Consistent marginals for a spin-½ chain with XZX, XZ, ZX and X terms

Each site n ∈ ℤ has a spin ½, with Pauli matrices Xₙ, Yₙ, Zₙ, and

H = Σₙ [−XₙZₙ₊₁Xₙ₊₂ + 0.25 (XₙZₙ₊₁ + ZₙXₙ₊₁) − 0.25 Xₙ].

Bound the ground-state energy per site, e, by requiring a cluster's density matrix to look translation invariant.

Gaps and percentages come from the printed, rounded numbers, unless stated otherwise.

On sites 1, 2, 3, sharing each term equally among its copies gives

K = −X₁Z₂X₃ + (1/8) (X₁Z₂ + X₂Z₃ + Z₁X₂ + Z₂X₃) − (1/12) (X₁ + X₂ + X₃),

whose translates add up to H. The lowest of the 8 levels of K is −1.26681. So e ≥ −1.2669 (bounds are verified and rounded outwards). Averaged over translations, the true state has the same reduced density matrix (marginal) on sites 1, 2 and on 2, 3, and minimizing ⟨K⟩ under that condition raises the bound to −1.03128. To see what matters, each row below requires one more operator to have the same mean on all its copies in the cluster. Each was picked for its gain and simplicity, from up to 13 tried at that step.

operator | copies' means in the previous optimal density matrix | e ≥ | part of the full gain so far | lost if only this row is dropped (from unrounded values)
Xₙ | −0.31, 0.08, −0.31 | −1.25 | 7% | 87%
XₙZₙ₊₁ | 0.00, −1.00 | −1.1322 | 57% | 41%
ZₙXₙ₊₁ | −0.99, −0.11 | −1.0347 | 99% | 41%

The multipliers of these conditions add terms that cancel between translates. Rounded, they give the certificate

K′ = −X₁Z₂X₃ + 0.24 X₁Z₂ + 0.01 X₂Z₃ + 0.25 Z₂X₃ − 0.24 X₁ + 0.23 X₂ − 0.24 X₃.

The lowest of the 8 levels of K′ is −1.0432. So e ≥ −1.0432. The last row's −1.0347 uses the multipliers before rounding, and the full −1.03128 uses all the conditions, in separate certificates.

On sites 1…4, equal shares give −1.1727, and equal marginals on 1, 2, 3 and on 2, 3, 4 give −1.030765.

operator | copies' means in the previous optimal density matrix | e ≥ | part of the full gain so far
XₙZₙ₊₁ | −0.04, −0.24, −0.97 | −1.1018 | 50%
ZₙXₙ₊₁ | −0.97, −0.24, −0.05 | −1.0317 | 99%

Rounded, the multipliers of these conditions give

K″ = −0.5 X₁Z₂X₃ − 0.5 X₂Z₃X₄ + 0.25 X₁Z₂ + 0.25 Z₃X₄ − 0.125 X₂ − 0.125 X₃.

The lowest of the 16 levels of K″ is −1.0349. The lowest is a root of 16λ³ − 21λ − 4. So e ≥ −1.0349. The last row's −1.0317 uses the multipliers before rounding, and the full −1.030765 uses all the conditions, in separate certificates.

Matrix-product states of bond dimension χ give e ≤ −1.030757 (χ = 2) and −1.030760 (χ = 4 to 32). The best product state found has −0.635692, so the correlation energy is about 0.395068. The table's three lower bounds impose no condition, equal means for the terms of H, and equal marginals. The gap from the third to −1.030760 is given relative to the correlation energy.

cluster | states | no condition | terms of H | marginals | gap | time
1, 2, 3 | 8 | −1.2669 | −1.0347 | −1.03128 | 0.13% | 0.4 s
1…4 | 16 | −1.1727 | −1.030835 | −1.030765 | 0.0013% | 0.03 s
1…5 | 32 | −1.137 | −1.030771 | −1.030761 | 0.00025% | 0.04 s

Hence −1.030761 ≤ e ≤ −1.030760. The lower bound comes from the marginals on sites 1…5, by a separate certificate that is not printed.

uncertified mean | optimum on 3 spins | on 5 | trial state
XₙZₙ₊₁Xₙ₊₂ | 0.968 | 0.970 | 0.970
XₙZₙ₊₁ | −0.243 | −0.235 | −0.235
ZₙXₙ₊₁ | −0.243 | −0.235 | −0.235
Xₙ | −0.232 | −0.228 | −0.228

The optimum has entropy 0.93 bits on sites 1, 2, 3 but 1.49 on 1, 2, a drop that no translation-invariant state can have. On 1…5 the drop is 0.95 bits.

With coefficient g on O = Xₙ, equal marginals within sites 1…5 and freshly optimized trial states with χ ≤ 16 give:

g | e ≥ | e ≤ | product state | gap | ⟨O⟩ at the optimum | in the trial state
−0.125 | −1.064615 | −1.064614 | −0.690230 | 0.00027% | −0.311 | −0.311
−0.25 | −1.030761 | −1.030760 | −0.635692 | 0.00025% | −0.228 | −0.228
−0.375 | −1.008291 | −1.008290 | −0.586058 | 0.00024% | −0.127 | −0.127
−0.5 | −1.000001 | −0.999999 | −0.611992 | 0.00052% | 0.000 | 0.000
−0.75 | −1.042036 | −1.042015 | −0.846294 | 0.011% | 0.357 | 0.357